Spectral gap of a quantum graph with twelve vertices and 17 wires

The wires are AB, BF, BI, EJ, GJ, HI, IL of length 1; AC, AE, AF, CD, CE, DF, DG, EH, GK, HJ of length 3. The Hamiltonian is −d²/dx², with ψ continuous and outgoing slopes that add up to zero at each vertex, so λ₁ = 0. Bound the gap λ₂. How far does it rise when two vertices are merged?

Bounds are rounded outwards (lower ones down, upper ones up). Percentages and ratios come from the printed bounds.

Cutting GK or IL disconnects the graph, so rearrangement compares it only with an interval of the same length 37 (Nicaise): λ₂ ≥ π²/1369 ≥ 0.00720.

From above, take ψ linear on each wire, with A = −3, B = −3, C = −1, D = 0, E = 0, F = −3, G = 5, H = −1, I = −2, J = 2, K = 10, L = −2.

wire | ℓ | ∫ψ′² | ∫ψ | ∫ψ²
AB | 1 | 0 | −3 | 9
AC | 3 | 4/3 | −6 | 13
AE | 3 | 3 | −9/2 | 9
AF | 3 | 0 | −9 | 27
BF | 1 | 0 | −3 | 9
BI | 1 | 1 | −5/2 | 19/3
CD | 3 | 1/3 | −3/2 | 1
CE | 3 | 1/3 | −3/2 | 1
DF | 3 | 3 | −9/2 | 9
DG | 3 | 25/3 | 15/2 | 25
EH | 3 | 1/3 | −3/2 | 1
EJ | 1 | 4 | 1 | 4/3
GJ | 1 | 9 | 7/2 | 13
GK | 3 | 25/3 | 45/2 | 175
HI | 1 | 1 | −3/2 | 7/3
HJ | 3 | 3 | 3/2 | 3
IL | 1 | 0 | −2 | 4
all | 37 | 43 | −9/2 | 309

With its mean removed, λ₂ ≤ 43/(309 − (−9/2)²/37) = 6364/45651 ≤ 0.1395.

On all such functions, ∫ψ′² − 0.135∫ψ² has the diagonal (1.55, 2.865, 0.595, 0.595, 1.55, 1.352, 1.352, 1.352, 2.865, 2.108, 0.1983, 0.955) and the off-diagonals −1.0225 for ℓ = 1 and −0.4008 for ℓ = 3. Of its pivots 1.55, 2.19, 0.459, 0.245, −0.105, 28.2, 1.34, 1.27, 1.97, 1.04, 0.023, 0.079, one is negative, so these functions' gap exceeds 0.135. The rest of a general ψ vanishes at the vertices, adds its energy without a cross term, and costs at least π²/9. By Cauchy–Schwarz, 1/λ₂ ≤ 1/0.135 + 9/π², so λ₂ ≥ 0.1202. Dividing the wires into equal elements, the same two arguments give:

length | nodes | lower | upper | width/upper | time
1 | 32 | 0.1253 | 0.1270 | 1.3% | 2 ms
1/2 | 69 | 0.12552 | 0.12593 | 0.33% | 4 ms
1/4 | 143 | 0.125578 | 0.125679 | 0.080% | 10 ms
1/8 | 291 | 0.125591 | 0.125617 | 0.021% | 60 ms

On a wire of length ℓ, a solution of energy k² is fixed by its end values, which allows an exact count. The number of levels below k² is Σ⌊kℓ/π⌋ plus the number of negative Gaussian pivots of the vertex matrix with diagonal Σ cot kℓ and off-diagonals −1/sin kℓ.

Here every kℓ is below π, so only the pivots count.

k | pivots, A to L | count
0.35439 | 4.37, 6.21, 1.28, 0.644, −0.804, 33.5, 3.77, 3.59, 5.52, 2.91, 0.050, 0.00091 | 1
0.3544 | 4.37, 6.21, 1.28, 0.644, −0.805, 33.4, 3.77, 3.59, 5.52, 2.91, 0.050, −0.00076 | 2

The count alone gives 0.1255922 ≤ λ₂ ≤ 0.1255994, and its lower bound is 17 times the first one.

Merging is one constraint, so the new gap lies between λ₂ and λ₃. The same count gives λ₃ ≤ 0.1842, and is repeated for eight of the 66 pairs, starting where the trial ψ differs most.

merged | trial ψ at its vertices | new λ₂ ≥ | new λ₂ ≤ | change of midpoint
A with K | −3, 10 | 0.18405 | 0.18406 | +47%
A with G | −3, 5 | 0.18406 | 0.18407 | +47%
B with J | −3, 2 | 0.16032 | 0.16033 | +28%
B with D | −3, 0 | 0.13299 | 0.13300 | +5.9%
B with C | −3, −1 | 0.12669 | 0.12670 | +0.88%
F with H | −3, −1 | 0.12896 | 0.12897 | +2.7%
D with H | 0, −1 | 0.12619 | 0.12620 | +0.48%
C with H | −1, −1 | 0.12598 | 0.12599 | +0.31%

Among these, the largest rise is 47%, for A with G.